A local average in the repulsive lattice gas on a two-dimensional net with coordination 2 and 4

The infinite net has sites A and B in each cell (x,y). The bonds are A–B, A–B(−1,0), B–B(0,1) and their translates, where a bare letter means cell 0. Each site holds n = 0 or 1 particles. The Boltzmann weight has a factor (1/4)^(nᵢnⱼ) for each bond and 5^nᵢ for each site. Bound ⟨nᵢ⟩ on site B, averaged over the lattice's symmetries, in any periodic Gibbs state.

Bounds are rounded outwards (lower ones down, upper ones up), and the gaps between them come from the printed numbers.

Averaging over lattice symmetries keeps a state Gibbs. In a Gibbs state any finite set of free sites has Boltzmann probabilities given its boundary (the Dobrushin–Lanford–Ruelle equations), but the boundary's distribution is unknown. So any quantity's average lies between its least and greatest conditional mean, and terms that average to zero by symmetry may be added to it first. The tables give these conditional means, with one boundary state for each distinct row of means, and in each ⟨X⟩ is the wanted average.

Let site 0 = B be free, with the boundary 1 = A, 2 = A(1,0), 3 = B(0,1), 4 = B(0,−1). Take X = n₀ and Y = (n₃ + n₄)/2. By symmetry ⟨X⟩ = ⟨Y⟩.
boundary | odds 0:1 | X | Y | X − (1/4)(X − Y) | X − (5/13)(X − Y)
0000 | 1:5 | 5/6 | 0 | 0.625 | 0.513
0001 | 4:5 | 5/9 | 1/2 | 0.542 | 125/234
0011 | 16:5 | 5/21 | 1 | 0.429 | 0.531
0100 | 4:5 | 5/9 | 0 | 0.417 | 0.342
0101 | 16:5 | 5/21 | 1/2 | 0.304 | 0.339
0111 | 64:5 | 5/69 | 1 | 0.304 | 0.429
1100 | 16:5 | 5/21 | 0 | 5/28 | 0.147
1101 | 64:5 | 5/69 | 1/2 | 0.179 | 0.237
1111 | 256:5 | 5/261 | 1 | 0.264 | 0.396
X − (1/4)(X − Y) is least at 1100, so ⟨X⟩ ≥ 5/28. X − (5/13)(X − Y) is greatest at 0001, so ⟨X⟩ ≤ 125/234.

Let sites 0 = B(−1,0) and 1 = A be free, with the boundary 2 = A(−1,0), 3 = B(−1,1), 4 = B(−1,−1), 5 = B. Take X = n₀, Y = (n₃ + n₄)/2, V = n₀n₁ and W = n₀n₂. By symmetry ⟨X⟩ = ⟨Y⟩ and ⟨V⟩ = ⟨W⟩.
boundary | odds 00:01:10:11 | X | Y | V | W | X − (5/14)(X − Y) − (14/33)(V − W) | X − (1/3)(X − Y) − (3/7)(V − W)
0000 | 4:20:20:25 | 15/23 | 0 | 25/69 | 0 | 0.266 | 0.280
0001 | 16:20:80:25 | 35/47 | 0 | 25/141 | 0 | 0.404 | 415/987
0010 | 16:80:20:25 | 15/47 | 1/2 | 25/141 | 0 | 0.309 | 0.303
0011 | 64:80:80:25 | 35/83 | 1/2 | 25/249 | 0 | 0.407 | 0.405
0110 | 64:320:20:25 | 15/143 | 1 | 25/429 | 0 | 0.400 | 0.378
0111 | 256:320:80:25 | 35/227 | 1 | 25/681 | 0 | 0.441 | 0.420
1000 | 16:80:20:25 | 15/47 | 0 | 25/141 | 15/47 | 0.2653 | 0.274
1001 | 64:80:80:25 | 35/83 | 0 | 25/249 | 35/83 | 0.407 | 0.419
1010 | 64:320:20:25 | 15/143 | 1/2 | 25/429 | 15/143 | 0.266 | 0.257
1011 | 256:320:80:25 | 35/227 | 1/2 | 25/681 | 35/227 | 0.328 | 0.320
1110 | 256:1280:20:25 | 15/527 | 1 | 25/1581 | 15/527 | 0.381 | 0.358
1111 | 1024:1280:80:25 | 35/803 | 1 | 25/2409 | 35/803 | 0.399 | 0.377
X − (5/14)(X − Y) − (14/33)(V − W) is least at 1000, so ⟨X⟩ ≥ 0.2653. X − (1/3)(X − Y) − (3/7)(V − W) is greatest at 0001, so ⟨X⟩ ≤ 415/987.

Let sites 0 = A, 1 = B and 2 = A(1,0) be free, with the boundary 3 = B(−1,0), 4 = B(0,1), 5 = B(0,−1), 6 = B(1,0). Take X = n₁, Y = (n₄ + n₅)/2 and V = (n₃ + n₄ + n₅ + n₆)/4. By symmetry ⟨X⟩ = ⟨Y⟩ and ⟨X⟩ = ⟨V⟩.
boundary | X | Y | V | X − (8/17)(X − Y) + (11/59)(X − V) | X − (32/63)(X − Y) + (13/35)(X − V)
0000 | 45/109 | 0 | 0 | 0.2955 | 0.356
0001 | 35/67 | 0 | 1/4 | 0.327 | 0.358
0010 | 45/301 | 1/2 | 1/4 | 0.296 | 0.290
0011 | 35/163 | 1/2 | 1/2 | 0.296 | 0.254
0110 | 45/1069 | 1 | 1/2 | 0.408 | 0.3586
0111 | 35/547 | 1 | 3/4 | 0.377 | 0.285
1001 | 245/389 | 0 | 1/2 | 0.358 | 0.358
1011 | 245/821 | 1/2 | 3/4 | 0.309 | 0.233
1111 | 0.09612 | 1 | 1 | 0.353 | 0.220
X − (8/17)(X − Y) + (11/59)(X − V) is least at 0000, so ⟨X⟩ ≥ 0.2955. X − (32/63)(X − Y) + (13/35)(X − V) is greatest at 0110, so ⟨X⟩ ≤ 0.3586.

Using every such identity gives a linear program for the boundary states' probabilities. Each row below adds one set of free sites, which replaces any that it contains. Gaps are relative to |⟨nᵢ⟩|, which is 0.317 at the last row's midpoint.
region added | unknowns | ⟨nᵢ⟩ ≥ | ⟨nᵢ⟩ ≤ | gap | time
each single site | 12 | 0.273 | 0.398 | 39% | 0.01 s
B(−1,0), A | 12 | 0.292 | 0.359 | 21% | <0.01 s
B, B(0,1) | 36 | 0.296 | 0.343 | 15% | 0.02 s
A, B, A(1,0) | 33 | 0.298 | 0.342 | 14% | 0.01 s
B(−1,0), A, B | 57 | 0.304 | 0.338 | 11% | 0.03 s
B(−1,0), A, B(−1,1), A(0,1) | 69 | 0.307 | 0.335 | 8.8% | 0.04 s
A, B, A(1,0), B(1,0), A(2,0) | 60 | 0.309 | 0.330 | 6.6% | 0.03 s
A, B, A(1,0), A(0,1), B(0,1), A(1,1) | 48 | 0.309 | 0.328 | 6.0% | 0.03 s
B(−1,0), A, B, A(1,0), A(0,1), B(0,1), A(1,1) | 152 | 0.309 | 0.324 | 4.7% | 0.4 s
A, B, A(1,0), B(1,0), A(2,0), A(0,1), B(0,1), A(1,1) | 128 | 0.310 | 0.323 | 4.1% | 0.7 s

In row 9, the range is [0.088, 0.602] from one region and its own symmetries alone, [0.307, 0.332] with identities between single sites and [0.309, 0.324] with those between pairs. Using translations as the only lattice symmetry gives [0.309, 0.327]. With the weight (1/4)^(nᵢnⱼ) changed to w^(nᵢnⱼ), row 9 gives [0.220, 0.259] at w = 1/10, [0.259, 0.283] at w = 1/6, [0.412, 0.417] at w = 2/5 and [0.565, 0.567] at w = 3/5.